The anatomy of a DQG certificate for triplet NiCl₄²⁻, (10e, 7o)

The model geometry, chosen for the triplet, is Td, with these bond lengths in Å: each Ni–Cl 2.27. H is the Coulomb Hamiltonian of 10 electrons in the 7 natural orbitals of a ³B₂ CASSCF/def2-SVP solution, with 44 inner orbitals (19 a₁, 4 a₂, 11 b₁, 10 b₂) kept full. This finite model is defined by its integrals in double precision, and its lower bounds say nothing about the continuum.

Orbitals (C2v labels; main atomic weights; outer means beyond the valence shells):
1 (a₁): σ(Ni–Cl1, Ni–Cl2); Cl1/Cl2 3p 76%, Cl1/Cl2 3s 16%
2 (b₂): nonbonding; Cl1/Cl2 3p 74%, Cl1/Cl2 3s 21%
3 (a₂), 4 (b₁), 5 (b₂), 6 (a₁): Ni 3d
7 (a₁): partly outer

The determinant Φ with occupations |2222110⟩ and unpaired spins up lies at −3344.2862 hartree. E is H's lowest triplet eigenvalue, in millihartree (mEh) from there, and −E will be called the correlation energy. Which spin and symmetry blocks of the D, Q and G conditions carry the lower bound, and which squares hold its slack?

Energy bounds are rounded outwards (lower ones down, upper ones up). The gaps and percentages that follow come from the printed numbers, except the channels' shares in Φ and Ψ, which are rounded to add up to 100%.

⟨H⟩ is linear in the one- and two-electron density matrices (the moments), so its minimum under conditions that every state obeys is a lower bound, here certified in interval arithmetic. The minimizing moments are called the optimum. With annihilators a, occupations n = a†a and their total N, ⟨B†B⟩ ≥ 0 for any linear combination B of monomials aa (D), a†a† (Q) or a†a (G). For aaa (T1) or a†aa (T2), the three-electron terms cancel in ⟨B†B + BB†⟩ ≥ 0. T2′ is ⟨B†B + CC†⟩ ≥ 0, where C is of type a†aa and B adds single annihilators to it. The moments are averaged over the triplet (Φ's and Ψ's below, too), and obey the sum rules ⟨S²⟩ = 2 and ⟨X(N − 10)⟩ = 0 for X = 1 or a†a. So the 10 electrons form 14 singlet and 31 triplet pairs, and the 4 holes 2 and 4. The singlet operators are P(p,q) = (a_p↑a_q↓ + a_q↑a_p↓)/√2, P(p,p) = a_p↑a_p↓ and C(p,q) = (a†_p↑a_q↑ + a†_p↓a_q↓)/√2, and the triplets are represented by R(p,q) = a_p↑a_q↑ and M(p,q) = a†_p↑a_q↓. Each condition thus splits into a singlet and a triplet channel, which are matrices with a row for each operator.

Full CI (53 ³B₂ functions) gives a state Ψ with the leading weights |2222110⟩ 0.984, |2211220⟩ 0.014, |2022112⟩ 0.00098, |0222112⟩ 0.00087 and occupations 1.998, 1.998, 1.986, 1.986, 1.014, 1.014, 0.004. Ψ proves E ≤ −4.7061 and is numerically exact, so a lower bound's gap to that is its own slack. DQG gives E ≥ −5.307 in 0.06 s, a gap of 0.6009 mEh, or 13% of the correlation energy.

The multipliers found write H − L = Σ w B†B, with L the bound and w ≥ 0 in mEh, up to the sum rules and the spin average. So in Φ the squares add up to −L = 5.307 mEh. These are the largest, with the leading terms of each normalized B (all such details are uncertified).
block | terms of B that annihilate Φ | its other terms | w | ⟨B†B⟩ in Φ | product
D singlet A₁ | 1.00 P(7,7) + … | 0.03 P(2,2) + 0.03 P(1,1) + 0.01 P(2,5) + … | 962 | 0.0022 | 2.12
Q singlet A₁ | 0.73 P†(2,2) + 0.62 P†(1,1) − 0.26 P†(1,7) + … | 0.04 P†(7,7) + 0.01 P†(6,7) | 656 | 0.0020 | 1.31
Q triplet B₂ | 0.99 R†(3,4) + … | 0.12 R†(5,6) + … | 96.7 | 0.0050 | 0.484
G triplet B₂ | 0.89 M(2,7) − 0.29 M(2,1) − 0.26 M(1,2) + … | −0.03 M(7,2) + 0.02 M(5,1) + … | 267 | 0.0012 | 0.320
That is 80% of the sum.

In Ψ they add up to the gap, and the bound would be exact if every B annihilated Ψ. These are the largest there.
block | terms of B that annihilate Φ | its other terms | w | ⟨B†B⟩ in Ψ | product
G singlet A₁ | 0.54 C(7,7) − 0.31 C(1,7) + 0.17 C(2,5) + … | 0.40 C(1,1) + 0.38 C(2,2) − 0.27 C(3,3) − 0.26 C(6,6) − 0.26 C(5,5) + … | 947 | 0.00015 | 0.142
G triplet A₁ | 0.99 M(7,7) + … | none above 0.01 | 1009 | 0.000078 | 0.0787
Q singlet B₂ | 0.94 P†(1,2) − 0.33 P†(2,7) + … | −0.03 P†(5,7) | 646 | 0.000090 | 0.0581
Q triplet B₂ | 0.76 R†(2,7) − 0.61 R†(1,2) − 0.20 R†(1,5) + … | −0.02 R†(5,6) + … | 653 | 0.000085 | 0.0555
That is 56% of the sum.

Each channel's share of those two sums, over all its squares before rounding, and the bound without it:
channel | rows | in Φ | in Ψ | E ≥ without it | factor on the gap
D singlet | 28 | 39% | 5% | −5.831 | ×1.87
D triplet | 21 | < 1% | < 1% | −5.307 | ×1.00
Q singlet | 28 | 31% | 15% | −63.8 | ×98.3
Q triplet | 21 | 11% | 16% | −5.546 | ×1.40
G singlet | 49 | 8% | 40% | −87.1 | ×137
G triplet | 49 | 11% | 24% | −6.612 | ×3.17

Without the G singlet, the optimum violates G, for example on orbitals 6 [Ni 3d] and 7 [partly outer]. For B = a†₆↑a₇↑, B†B = (1−n₆↑)n₇↑ = n₇↑ − n₆↑n₇↑ has the mean 0.001 in Ψ, but −0.071 in that optimum.

Without the Q singlet, the optimum violates Q, for example on orbital 4 [Ni 3d]. For B = a†₄↑a†₄↓, B†B = (1−n₄↑)(1−n₄↓) = 1 − n₄↑ − n₄↓ + n₄↑n₄↓ has the rounded mean 0.000 in Ψ, but −0.122 in that optimum.

Without the G triplet, the optimum violates G, for example on orbital 7 [partly outer]. For B = a†₇↑a₇↓, B†B = (1−n₇↑)n₇↓ = n₇↓ − n₇↑n₇↓ has the rounded mean 0.000 in Ψ, but −0.002 in that optimum.

Without the D singlet, the optimum violates D, for example on orbitals 5 [Ni 3d] and 7 [partly outer]. Take B₁ = a₅↓a₅↑ and B₂ = a₇↓a₇↑.
rounded mean of | Ψ | optimum
B₁†B₁ = n₅↑n₅↓ | 0.0145 | 0.0162
B₂†B₂ = n₇↑n₇↓ | 0.0019 | 0.0021
B₁†B₂ = a†₅↑a†₅↓a₇↓a₇↑ | 0.0000 | −0.0104
In the last column the cross term's size exceeds the Cauchy–Schwarz limit √(0.0162×0.0021) = 0.0058. For B = B₁ + 2B₂, ⟨B†B⟩ = 0.0162 + 4×0.0021 − 4×0.0104 = −0.0170, against 0.0221 in Ψ.

Without the Q triplet, the optimum violates Q, for example on orbitals 1 [σ(Ni–Cl1, Ni–Cl2)], 2 [nonbonding] and 5, 6 [Ni 3d]. Take B₁ = a†₅↑a†₆↑ and B₂ = a†₁↑a†₂↑.
rounded mean of | Ψ | optimum
B₁†B₁ = (1−n₅↑)(1−n₆↑) = 1 − n₅↑ − n₆↑ + n₅↑n₆↑ | 0.3285 | 0.3276
B₂†B₂ = (1−n₁↑)(1−n₂↑) = 1 − n₁↑ − n₂↑ + n₁↑n₂↑ | 0.0000 | 0.0001
B₁†B₂ = a₆↑a₅↑a†₁↑a†₂↑ = a†₁↑a†₂↑a₆↑a₅↑ | −0.0010 | −0.0180
For B = B₁ + 12B₂, the last column gives ⟨B†B⟩ = 0.3276 + 144×0.0001 − 24×0.0180 = −0.0900, against 0.3045 in Ψ.

Dropping a single symmetry block of G gives these lower bounds, and factors on the gap.
symmetry | rows | singlet | triplet
A₁ | 15 | −85.1 (×134) | −6.528 (×3.03)
A₂ | 10 | −5.313 (×1.01) | −5.307 (×1.00)
B₁ | 10 | −5.311 (×1.01) | −5.307 (×1.00)
B₂ | 14 | −5.359 (×1.09) | −5.375 (×1.11)

Adding three-index channels to DQG, one at a time:
added | rows | E ≥ | gap closed | seconds
T1 doublet | 112 | −4.9027 | 67% | 0.1
T1 quartet | 35 | −5.020 | 48% | 0.08
T2′ doublet | 350 | −4.7119 | 99.0% | 0.5
T2′ quartet | 147 | −4.983 | 54% | 0.1
all four | 644 | −4.7119 | 99.0% | 0.6